Bounding an observable with 2-RDM conditions: 6 electrons in 5 orbitals of hydroxylamine with the three bonds at N in one plane

Hydroxylamine (H₃NO, SMILES NO), with the three bonds at N in one plane. Bond lengths in Å: N–O 1.43; N–H4 1.02. We keep 6 electrons in 5 localized RHF/6-31G* orbitals, and freeze the other 12. Filled in the mean field: 1 = σ(N–O), 2 = σ(N–H4), 3 = p(N). Empty: 4 = σ*(N–O), 5 = σ*(N–H4).

H = Σ h_pq E_pq + ½ Σ (pq|rs)(E_pq E_rs − δ_qr E_ps), where E_pq = a_p†a_q + b_p†b_q, and a and b annihilate up and down electrons. Our bounds are for this finite model, defined by these rounded integrals, with h_pq = h_qp, (pq|rs) = (qp|rs) = (rs|pq) and all others zero. Repulsion integrals under 3 were replaced by their mean field. All energies are in millihartree.
h11 = −3439, h22 = −3552, h33 = −3119, h44 = −2710, h55 = −2393, h12 = −187, h14 = −440, h15 = 2, h23 = −1, h24 = −60, h25 = −502, h45 = −7
(11|11) = 757, (11|22) = 435, (11|33) = 502, (11|44) = 705, (11|55) = 407, (22|22) = 775, (22|33) = 568, (22|44) = 479, (22|55) = 681, (33|33) = 659, (33|44) = 536, (33|55) = 512, (44|44) = 715, (44|55) = 446, (55|55) = 666
(12|12) = 18, (13|13) = 28, (14|14) = 204, (15|15) = 16, (23|23) = 59, (24|24) = 30, (25|25) = 166, (34|34) = 29, (35|35) = 26, (45|45) = 24
(11|12) = 36, (11|14) = −35, (11|15) = −20, (11|24) = 42, (11|25) = 100, (11|45) = 8, (22|14) = 125, (22|15) = 28, (22|24) = −8, (22|25) = 67, (22|45) = −5, (33|12) = 19, (33|14) = 137, (33|15) = −4, (33|24) = 6, (33|25) = 138, (33|45) = −20, (44|12) = 27, (44|14) = −6, (44|15) = −20, (44|24) = 30, (44|25) = 123, (55|12) = −5, (55|14) = 112, (55|15) = 25, (55|24) = −9, (55|25) = 13, (55|45) = −7
(12|14) = 12, (12|15) = 7, (12|24) = 22, (12|25) = 20, (12|45) = 13, (13|23) = 19, (13|34) = 27, (13|35) = 9, (14|15) = 10, (14|25) = 51, (14|45) = −17, (15|24) = 10, (15|25) = −14, (15|45) = 15, (23|34) = 17, (23|35) = 33, (24|25) = 8, (24|45) = 21, (25|45) = −12, (34|35) = 8

We want two-sided bounds on A = E21, the one-electron density matrix element between σ(N–O) and σ(N–H4), in the lowest singlet. Which conditions matter for it? The variational 2-RDM (two-electron reduced density matrix) lower bound, or bootstrap, is a semidefinite program. Its unknowns are the one- and two-body moments (expectation values), and it minimizes ⟨H⟩ under conditions that the true state meets. The moments that it finds, the minimizer, need not be those of any state. They can be taken real, and averaged over spin rotations. We start with the sum rules ⟨N⟩ = 6, ⟨E_pq N⟩ = 6⟨E_pq⟩ and ⟨S²⟩ = 0, and with ⟨O†O⟩ ≥ 0 for every O that removes two electrons (the P condition), adds two (Q) or moves one (G). To bound A, we minimize ⟨A⟩ or ⟨−A⟩ instead, with the ceiling ⟨H⟩ ≤ −12262.68, which is just above the energy of the trial state. At each step we try further conditions, going on to larger ones, up to a limit, if none gains much. We shortlist them by their results, and from that list keep the cheapest that narrows the range at least nine tenths as much as the best. Tables also give the gain in the energy bound.

For orbital 1, say, n1 = E11, m1 = 2 − n1, S1 is its spin, and z1, s1 and d1 project on zero, single and double occupation. A configuration lists the number of electrons in each orbital. We compare with a trial state, here the lowest singlet eigenvector, at −12262.683. Its main configurations, with their weights rounded down, are 22200 97.6%, 02220 1.3%, 20202 0.70%, 11211 0.12%, 22020 0.05%, 11202 0.02%. Numbers are computed in floating point unless they are called proved. Proved bounds are rounded outwards. Unproved energies and gains can be off by 1 in their last digit, as we round them so that they add up. Working uses the printed numbers, an expectation value given without working uses the unrounded moments, and a 0 may be a small number rounded.

The trial state has ⟨A⟩ = 0.00327. Adding λA to H, made Hermitian, would change its energy by λ⟨A⟩ − ½χλ² to second order, with χ = 0.0153 per hartree. So actual states with a small extra energy g can shift ⟨A⟩ by about √(2χg). P, Q and G bound the energy by −12263.935, which is g = 1.255 below the ceiling, and that suggests a range of ±0.00620. Diagonalizing H + λA for all λ shows that actual singlet states within that g shift it by −0.00611 and +0.00655 at most.

Step 1. The range is −0.00356 to 0.00927, a width of 0.01283. We always look at the end that is further from the trial state's value. Here that is the lower end, the minimizer of ⟨A⟩. We show a few of the moments, rounded, in units of 10⁻⁴. We mostly pick ones that differ a lot from the trial state's, or that A or a test below depends on.
moment | meaning | trial state | minimizer
z2 | σ(N–H4) empty | 73 | 79
z3 | p(N) empty | 10 | 11
m2n4 | holes in σ(N–H4) times electrons in σ*(N–O) | 26 | 75
n4n5 | electrons in σ*(N–O) times electrons in σ*(N–H4) | 21 | 80
E21 | an electron from σ(N–O) to σ(N–H4) | 33 | −36
E41E42 | electrons from σ(N–O) to σ*(N–O) and from σ(N–H4) to σ*(N–O) | 140 | −157
E51E42 | electrons from σ(N–O) to σ*(N–H4) and from σ(N–H4) to σ*(N–O) | 132 | −147
Against the trial state, the minimizer changes the terms of H that move no electrons by +2.00. Among the others, it saves most on moving two electrons from σ(N–O) and σ(N–H4) to σ*(N–O) and σ*(N–H4) (−1.51), then a pair from σ(N–O) to σ*(N–O) (−0.92), then a pair from σ(N–H4) to σ*(N–O) (−0.48).
With K = n4 + n5 electrons excited, ⟨K(K − 1)⟩/⟨K⟩ would be 1 for double excitations alone. It is 1.02 in the trial state and 1.24 in the minimizer, whose excitations come in larger bunches.

In the first two steps we search separately for broken equations ⟨[H, E_pq]⟩ = 0, and may reserve a numbered test for one of them, even if other kinds of test promise more. To find the other numbered tests, we scan thousands of simple inequalities at the minimizer, and pick a few that it breaks, favouring short ones with a large estimated gain.

(1) An eigenstate's energy doesn't change to first order when σ(N–H4) is rotated into σ(N–O), so ⟨[H, E12]⟩ = 0. We write out the commutator's largest terms, with the moments as plain numbers, and add the others last.
⟨[H, E12]⟩ = ⟨−132 m1 + 174 E41E42 − 14 E52² + 132 m2 + 27 m1n4 + 226 E21n4 − 150 E51E52 + …⟩ = −132(0.0307) + 174(−0.0157) − 14(−0.1706) + 132(0.0172) + 27(0.0599) + 226(−0.0056) − 150(0.008) + 0.27 ≈ −2.7, which is impossible.

(2) An odd number of electrons in σ(N–O) leaves a net spin. With Y = m1 − 1 and T = S1 + 2 S3, Y + 2Tz is odd, so its square is at least 1, and averaging over rotations gives 3Y² + 4T² ≥ 3.
⟨Y²⟩ = ⟨1 − m1 + 2 z1⟩ = 10000 − 307 + 2(144) = 9981
⟨T²⟩ = ⟨¾ s1 + 3 s3 + 4 S1·S3⟩ = ¾(18) + 3(1) + 4(−2) = 8.5
⟨3Y² + 4T² − 3⟩ = 3(9981) + 4(8.5) − 30000 = −23, which is impossible. The trial state gives 0.

(3) The spin of σ(N–H4) can't pair fully with σ(N–O) and σ*(N–H4) at once. They have spin j ≤ 1, and its product with a spin ½ is at least −(j + 1)/2. So S2·(S1 + S5) ≥ −s2.
⟨s2 + S1·S2 + S2·S5⟩ = 15 + (−11) + (−9) = −5, which is impossible. The trial state gives 1.8.

Erdahl's T1 condition is ⟨O†O + OO†⟩ ≥ 0 for any sum O of products of three annihilators. The three-body terms cancel. T2 is like T1, but for products of a creator followed by two annihilators. Braces limit O to some orbitals. Three sets in braces give the orbitals for each of O's three factors. Doublet or quartet limits O to that spin. The Brillouin conditions are ⟨[H, E_pq]⟩ = 0, which holds in any eigenstate.
A condition's cost is its number of Lagrange multipliers: one for an equation or inequality, and r(r + 1)/2 for each spin block with r rows, which makes 1000 for P, Q and G.
To search for good orbitals for a type of condition, we estimate the gains of many choices for the end that we look at, solve with up to three of the most promising, and list the best for that end. Other candidates may just take the orbitals of a numbered test. In all we solve with 16 conditions, and list 10.
condition | cost | energy gain | least ⟨A⟩ | greatest ⟨A⟩ | width
(1) alone | 1 | 0.000 | −0.00333 | 0.00905 | 0.01238
(3) alone | 1 | 0.082 | −0.00335 | 0.00927 | 0.01262
(2) alone | 1 | 0.025 | −0.00352 | 0.00925 | 0.01277
quartet T2 on {1,3} | 3 | 0.025 | −0.00352 | 0.00925 | 0.01277
Brillouin conditions | 10 | 0.000 | −0.00310 | 0.00895 | 0.01205
T2 on {2}†{4}{1,2,4} | 18 | 0.040 | −0.00347 | 0.00927 | 0.01274
(2) for every choice of orbitals | 20 | 0.027 | −0.00352 | 0.00923 | 0.01275
quartet T2 on {1,2}†{2,5}{4,5} | 21 | 0.067 | −0.00302 | 0.00927 | 0.01229
(3) for every choice of orbitals | 30 | 0.097 | −0.00335 | 0.00919 | 0.01254
T1 on {2,4}{4,5}{1,4,5} | 101 | 0.238 | −0.00281 | 0.00915 | 0.01196
The Brillouin conditions close 0% of the energy gap, and 6% of the range. We keep T1 on {2,4}{4,5}{1,4,5}.

Step 2. We look at the lower end, the minimizer of ⟨A⟩. The unit is now 10⁻⁵.
moment | meaning | trial state | minimizer
z3 | p(N) empty | 96 | 155
n4n5 | electrons in σ*(N–O) times electrons in σ*(N–H4) | 213 | 874
S2·S4 | spin correlation of σ(N–H4) and σ*(N–O) | 26 | 51
E21 | an electron from σ(N–O) to σ(N–H4) | 327 | −281
E51E42 | electrons from σ(N–O) to σ*(N–H4) and from σ(N–H4) to σ*(N–O) | 1323 | −1341
⟨K(K − 1)⟩/⟨K⟩ is 1.28, against 1.02 in the trial state.

(4) The spin of σ*(N–O) can couple to σ(N–H4) only while that holds one electron, and S2·S4 is −¾ in a singlet and ¼ in a triplet. So S2·S4 ≤ ¼ s2.
⟨¼ s2 − S2·S4⟩ = ¼(143) − 51 = −15.25, which is impossible. The trial state gives 17.5.

(5) W = 2 S1·S3 + S3·S4 vanishes unless p(N) has an unpaired electron. If only orbital 1 has one too, W ≥ −3/2, and if only 4 has, W ≥ −¾. If both have, W is ¾ in the quartet and −¾ ± ½√3 in the doublets. So, rounding down, W ≥ −(13/8) s3.
⟨(13/8) s3 + 2 S1·S3 + S3·S4⟩ = (13/8)(7) + 2(−15) + 1 ≈ −17.6, which is impossible. The trial state gives 0.

We can ask that a few orbitals have a positive reduced density matrix, with only the electron numbers and spins that the other orbitals can complete. Its higher moments are new unknowns, shared with any other condition on those orbitals.
We solve with 20 conditions, and list 10. From a long list like this one we also drop some at random, but never the best of all for that end.
condition | cost | energy gain | least ⟨A⟩ | greatest ⟨A⟩ | width
(5) alone | 1 | 0.012 | −0.00277 | 0.00914 | 0.01191
Brillouin conditions | 10 | 0.001 | −0.00238 | 0.00882 | 0.01120
density matrix of {2,4} | 15 | 0.015 | −0.00274 | 0.00911 | 0.01185
(4) for every choice of orbitals | 20 | 0.023 | −0.00274 | 0.00906 | 0.01180
T2 on {1,3} | 39 | 0.008 | −0.00279 | 0.00914 | 0.01193
T2 on {2}†{1,2}{1,4,5} | 81 | 0.053 | −0.00202 | 0.00915 | 0.01117
density matrix of {1,3,4} | 91 | 0.031 | −0.00273 | 0.00898 | 0.01171
quartet T2 on {1,2,4}†{1,4,5}{2,4,5} | 171 | 0.749 | 0.00045 | 0.00628 | 0.00583
T1 on {1,2,4,5} | 220 | 0.306 | −0.00147 | 0.00806 | 0.00953
T2 on {1,2}†{1,2}{1,2,4,5} | 355 | 0.303 | −0.00085 | 0.00847 | 0.00932
We keep quartet T2 on {1,2,4}†{1,4,5}{2,4,5}.

Step 3. We look at the upper end, the minimizer of ⟨−A⟩.
moment | meaning | trial state | minimizer
z3 | p(N) empty | 96 | 119
m3n5 | holes in p(N) times electrons in σ*(N–H4) | 135 | 325
S3·S5 | spin correlation of p(N) and σ*(N–H4) | 0 | 20
E21 | an electron from σ(N–O) to σ(N–H4) | 327 | 628
E41² | a pair from σ(N–O) to σ*(N–O) | −23176 | −23635

(6) The spin of σ*(N–H4) can couple to p(N) only while that holds one electron. So S3·S5 ≤ ¼ s3.
⟨¼ s3 − S3·S5⟩ = ¼(11) − 20 = −17.25, which is impossible. The trial state gives 0.

(7) An odd number of electrons in σ*(N–H4) leaves a net spin. With Y = n5 − 1 and T = 2 S3 − S5, Y + 2Tz is odd, so 3Y² + 4T² ≥ 3.
⟨Y²⟩ = ⟨1 − n5 + 2 d5⟩ = 100000 − 1864 + 2(857) = 99850
⟨T²⟩ = ⟨3 s3 + ¾ s5 − 4 S3·S5⟩ = 3(11) + ¾(150) − 4(20) = 65.5
⟨3Y² + 4T² − 3⟩ = 3(99850) + 4(65.5) − 300000 = −188, which is impossible. The trial state gives 0.

We solve with 22 conditions, and list 10.
condition | cost | energy gain | least ⟨A⟩ | greatest ⟨A⟩ | width
(6) alone | 1 | 0.034 | 0.00064 | 0.00610 | 0.00546
Brillouin conditions | 10 | 0.000 | 0.00063 | 0.00614 | 0.00551
density matrix of {3,5} | 15 | 0.034 | 0.00064 | 0.00610 | 0.00546
(6) for every choice of orbitals | 20 | 0.034 | 0.00064 | 0.00610 | 0.00546
(7) for every choice of orbitals | 20 | 0.014 | 0.00054 | 0.00622 | 0.00568
quartet T2 on {3,4,5} | 45 | 0.016 | 0.00054 | 0.00621 | 0.00567
density matrices of {1,3,5} and {3,4,5} | 182 | 0.085 | 0.00092 | 0.00573 | 0.00481
T1 on {1,2,4,5} | 220 | 0.029 | 0.00058 | 0.00608 | 0.00550
T2 on {4,5}†{4,5}{1,2,4} | 308 | 0.078 | 0.00083 | 0.00577 | 0.00494
density matrix of {1,2,4,5} | 475 | 0.258 | 0.00273 | 0.00383 | 0.00110
We keep the density matrix of {1,2,4,5}.

T2′ extends T2 by letting each of its two squares add its own single annihilators, on any of the same orbitals, to O.
For comparison, we add whole conditions to P, Q and G in place of ours.
condition | cost | energy gap | width | width with the Brillouin conditions too
all of T1 | 875 | 0.174 | 0.00471 | 0.00445
all of T2′ | 10455 | 0.001 | 0.00071 | 0.00067

For the conditions that we kept, the Lagrange multipliers write A and −A as constants plus terms with nonnegative expectation values (sum-of-squares certificates, too long to print). Rounding them and the trial state, checking in exact arithmetic and rounding the result outwards proves 0.00273 ≤ ⟨A⟩ ≤ 0.00383.